The saturation field of the Hubbard model on a chain with triangles and five sites per cell

Spin-½ electrons move on an infinite one-dimensional lattice with sites A, B, C, D and E in each cell. Each cell's bonds, with the far end's cell offset in brackets, are of three types:
  α: A–B, A–C, B–E, C–E
  β: A–E
  γ: D–E, A–D(1)
Coordination numbers are 4 for A and E, and 2 for B, C and D.

  H = −Σ_bonds t T_ij + Σ_sites U d_i,

with T_ij = Σ_σ (c†_iσ c_jσ + h.c.), n_i = n_i↑ + n_i↓ and d_i = n_i↑ n_i↓. Here t = 1 and U = 8. There is n = 1 electron per site. A field adds −ω times the total Sᶻ. What is the least ω = ω_c at which the state with all spins up is a ground state?

Bounds are rounded outwards (lower ones down, upper ones up), and Lanczos's values of Δ up. Percentages come from the printed bounds.

A lower bound on ω_c. The polarized state cannot hop, and is an eigenstate of H with energy 0 per site. If one flipped spin changes H by Δ, a dilute gas of them wins for ω < −Δ. Apply 2 S⁻_A + S⁻_D − 2 S⁻_E, summed over the cells R with phase exp(ikR) at k = π. Lanczos's recursion from this state has the diagonal elements 0, 8, 13608/1703, ≈7.8930, ≈7.3771 and squared couplings 100/9, 1703/225, ≈5.4256, ≈9.5612. Numbers marked ≈ are rounded from exact fractions, which the later steps use. Two vectors give Δ = 4 − √(16 + 100/9) ≤ −1.2068, and further ones −1.3080, −1.3153 and −1.3164.
A larger basis has every configuration, up to translation, that H reaches in a few steps from a flip within one site. With 149 of them, the lowest Δ is about −1.231 at k = 0, −1.243 at π/6, −1.264 at π/3, −1.285 at π/2, −1.302 at 2π/3, −1.313 at 5π/6 and −1.317 at π. At k = π the proved bounds are:
steps | configurations | ω_c is at least
1 | 19 | 1.2452
2 | 35 | 1.3126
3 | 49 | 1.3167
4 | 71 | 1.3171
Going on to 199 configurations adds nothing at this precision.
The flip can also fall apart. A hole at k = 0 changes H by at most −2.0000, and a distant down electron at k = 0 by at most 5.0000, which together prove nothing.

An upper bound. Spread the terms of one cell of H − ωSᶻ − μ Σ n_i over equivalent places in a cluster operator h, or in several (I, II, …). The whole is then a positive sum of symmetric copies of these, so if all spins up is lowest in each, it is an exact ground state. The table has the least ω for which this was proved, with each type of term's total shared equally and with the shares optimized. In equal sharing, each of several clusters counts once for every symmetric copy that it has per cell. The equivalent sites are A ~ E and B ~ C. Sites are named by position, so B1 is site B of cell 1.
row | sites | bonds | equal weights | optimized | excess over 1.3171 | seconds
(a) | A0 E0; A0 B0; A0 D1 | 1β; 1α; 1γ | 4.945 | 3.156 | 140% | 0.1
(b) | A0 B0 E0; A0 B0 D1 | 2α 1β; 1α 1γ | 2.378 | 2.052 | 56% | 0.2
(c) | A0 B0 E0; A0 D1 E1 | 2α 1β; 2γ | 1.862 | 1.796 | 36% | 0.2
(d) | A0 B0 D0 E0 | 2α 1β 1γ | 2.234 | 1.620 | 23% | 0.2
(e) | A0 B0 C0 D0 E0 | 4α 1β 1γ | 2.146 | 1.546 | 17% | 0.2
(f) | A0 B0 C0 D0 E0 D1 | 4α 1β 2γ | 1.489 | 1.489 | 13% | 0.6
(g) | A0 B0 C0 D0 E0 D1 E1 | 4α 1β 3γ | 2.089 | 1.335 | 1.4% | 3

Row (a), with sites numbered from 1 as listed, has bonds β 12 in I, α 12 in II and γ 12 in III. At ω = 3.16 and μ = 3.753, take
  h on I = −T_12 + 8.564(d_1 + d_2)/2 − 4.529(n_1 + n_2)/2 − 1.58(Sᶻ_1 + Sᶻ_2)/2.
  h on II = −4 T_12 + 4.958 d_1 + 16 d_2 − 1.985 n_1 − 7.506 n_2 − 3.16 Sᶻ_1 − 6.32 Sᶻ_2.
  h on III = −2 T_12 + 2.478 d_1 + 8 d_2 − 0.992 n_1 − 3.753 n_2 − 1.58 Sᶻ_1 − 3.16 Sᶻ_2.
All spins up has −5.319, −14.231 and −7.115. With Sᶻ lower by ½, 1, 3/2, … the lowest levels exceed that by about 1.41, 0.001, 2.20, 1.58 on I; 1.77, 0.006, 7.40, 9.48 on II; 0.88, 0.003, 3.70, 4.74 on III. So ω_c ≤ 3.16. The table's 3.156 has a separate certificate, not shown, with less rounded coefficients.

Row (b) has bonds α 12 23, β 13 in I and α 12, γ 13 in II. At ω = 2.06 and μ = 2.174, take
  h on I = −3.791(T_12 + T_23)/2 − T_13 + 8.992(d_1 + d_3)/2 + 17.195 d_2 − 2.497(n_1 + n_3)/2 − 4.934 n_2 − 2.566(Sᶻ_1 + Sᶻ_3)/2 − 2.873 Sᶻ_2.
  h on II = −0.209 T_12 − 2 T_13 + 7.008 d_1 − 1.195 d_2 + 8 d_3 − 1.851 n_1 + 0.586 n_2 − 2.174 n_3 − 1.554 Sᶻ_1 − 1.247 Sᶻ_2 − 2.06 Sᶻ_3.
All spins up has −10.1505 and −5.8695. The levels exceed that by about 0.89, 0.004, 0.008, 0.97, 5.05, 5.44 on I; 0.006, 0.009, 0.05, 1.28, 3.59, 4.86 on II. So ω_c ≤ 2.06. The table's 2.052 has a separate certificate.

Row (e) has bonds α 12 13 25 35, β 15, γ 45. At ω = 1.55 and μ = 3.511, take
  h = −1.516(T_12 + T_13)/2 − 2.484(T_25 + T_35)/2 − T_15 − 2 T_45 − 0.208 d_1 + 16.208 d_5 + 16(d_2 + d_3)/2 + 8 d_4 + 0.161 n_1 − 7.183 n_5 − 7.022(n_2 + n_3)/2 − 3.511 n_4 − 0.959 Sᶻ_1 − 2.141 Sᶻ_5 − 3.1(Sᶻ_2 + Sᶻ_3)/2 − 1.55 Sᶻ_4.
All spins up has −21.43. The levels exceed that by about 0.003, 0.005, 0.07, 0.53, 1.51, 2.13, 2.96, 3.93, 6.72, 7.75. So ω_c ≤ 1.55. The table's 1.546 has a separate certificate.

Row (f) has bonds α 12 13 25 35, β 15, γ 16 45. At ω = 1.49 and μ = 3.294, take
  h = −4(T_12 + T_13 + T_25 + T_35)/4 − T_15 − 2(T_16 + T_45)/2 + 16(d_1 + d_5)/2 + 16(d_2 + d_3)/2 + 8(d_4 + d_6)/2 − 6.588(n_1 + n_5)/2 − 6.588(n_2 + n_3)/2 − 3.294(n_4 + n_6)/2 − 2.98(Sᶻ_1 + Sᶻ_5)/2 − 2.98(Sᶻ_2 + Sᶻ_3)/2 − 1.49(Sᶻ_4 + Sᶻ_6)/2.
All spins up has −20.195. The levels exceed that by about 1.41, 0.001, 1.01, 0.25, 1.86, 1.28, 2.92, 2.55, 4.37, 4.67, 7.85, 7.45. So ω_c ≤ 1.49. The table's 1.489 has a separate certificate.

Row (g) is best, and equal weights reach only 1.489. Result: 1.3171 ≤ ω_c ≤ 1.335. So no larger complex can lie more than 0.0179 per flip below the best of the trial states. The upper bound comes from row (g), by a separate certificate that is not shown.